A nuclear rotor with a frozen quasiparticle at spin 25/2: bounds from sums of squares

A rigid core with rotational constants a_k = 3, 1, 6 carries a fixed angular momentum j = (0, 0, 11/2). Its energy is Σ a_k (S_k − j_k)², less the constant 181.5. On the 26 states of S = 25/2, with [S_x, S_y] = iS_z,
H = 3 S_x² + S_y² + 6 S_z² − 66 S_z.
Bound the lowest eigenvalue E.

Bounds are rounded outwards (lower ones down, upper ones up). Gaps and percentages come from the printed numbers, unless stated otherwise.

A coherent state along the unit vector n has ⟨S_x²⟩ = 150 n_x² + 6.25, so ⟨H⟩ = 450 n_x² + 150 n_y² + 900 n_z² − 825 n_z + 62.5. At n = (0, √0.6975, 0.55), E ≤ −14.37. At the unrounded minimum the curvatures of ⟨H⟩/S are 48.00 and 83.70, so harmonic fluctuations would lower its −14.375 by (√83.70 − √48.00)²/4, to −15.608 (uncertified). With m the projection on the unrounded best n, the states m = 23/2 and 21/2 lie 65.8 and 129 above m = 25/2, and |⟨25/2|H|21/2⟩| ≈ 12.9. Mixing m ≥ 21/2 gives E ≤ −15.683, m ≥ 17/2 gives E ≤ −15.762 and m ≥ 9/2 gives E ≤ −15.769.

Berezin–Lieb. H is an integral over coherent-state projectors, which resolve the identity, of a function found by S_x → 13.5 n_x and S_x² → 13.5·14 n_x² − 6.75. So E is at least that function's minimum on the sphere. The function is 567 n_x² + 189 n_y² + 1134 n_z² − 891 n_z − 67.5. Adding −189 (n² − 1) and completing squares, E ≥ −67.5 + 189 − 445.5²/945 ≥ −88.53.

Real squares. Adding −1 times the Casimir S_x² + S_y² + S_z² = 168.75 gives H − 168.75 = 2 S_x² + 5 S_z² − 66 S_z. Completing each square, E ≥ 168.75 − 33²/5 ≥ −49.05. Equality would need the sharp values S_x = 0 and S_z = 6.6, against ΔS_x ΔS_y ≥ |⟨S_z⟩|/2 = 3.3.

Complex squares are positive too, and bring in the commutators:
A = 2.0013 S_x + 0.05 iS_y, A†A = 4.00520169 S_x² + 0.0025 S_y² − 0.100065 S_z,
B = 5.0013 S_z − 32.975, B†B = 25.01300169 S_z² − 329.835735 S_z + 1087.350625.
With −0.9987 times the Casimir,
H − 168.530625 = 2.0013 S_x² + 0.0013 S_y² + 5.0013 S_z² − 66 S_z = A†A/2.0013 + B†B/5.0013 + r S_y² − 32.975²/5.0013,
where r = 0.0013 − 0.05²/2.0013 ≈ 5.1×10⁻⁵ > 0. So E ≥ 168.530625 − 32.975²/5.0013 ≥ −48.89.

Diagonalization gives E ≤ −15.76970, which is about 1.39 below the best coherent state's −14.375. Gaps are shares of that 1.39. The ground state's unrounded moments give ⟨A†A/2.0013⟩ ≈ 17, ⟨B†B/5.0013⟩ ≈ 16 and ⟨r S_y²⟩ ≈ 0.0056. The harmonic estimate is too high by 12%. The best sums of squares of polynomials of degree d in the spin give these bounds, beside the (uncertified) moments of their dual solutions. Each row has its own certificate, which isn't printed, so d = 1 can beat the rounded squares above.
d | operators | E ≥ | gap | ⟨S_x²⟩ | ⟨S_y²⟩ | ⟨S_z²⟩ | ⟨S_z⟩ | time
1 | 4 | −48.87616 | 2382% | 0.09 | 125.20 | 43.47 | 6.59 | 20 ms
2 | 9 | −15.80304 | 2.4% | 8.48 | 110.80 | 49.48 | 6.80 | 50 ms
3 | 16 | −15.77486 | 0.37% | 8.43 | 110.80 | 49.52 | 6.80 | 0.2 s
4 | 25 | −15.76976 | 0.0043% | 8.43 | 110.81 | 49.51 | 6.80 | 0.4 s
exact | – | −15.76971 | – | 8.43 | 110.81 | 49.51 | 6.80 | –

For other spins, with the linear terms multiplied by S/12.5, the energy, that scale and each method's gap are below. The row S = 25/2 uses the figures above, and the others unrounded ones.
S | E ≤ | scale | Berezin–Lieb | real squares | d = 1 | d = 2
3 | 6.56 | 0.892 | 2209% | 796% | 781% | 1.6%
6 | 7.56 | 0.697 | 5291% | 2257% | 2235% | 9.2%
25/2 | −15.76 | 1.39 | 5235% | 2394% | 2382% | 2.4%
25 | −154.34 | 2.86 | 4939% | 2335% | 2329% | 0.63%
50 | −800.80 | 5.80 | 4804% | 2310% | 2307% | 0.23%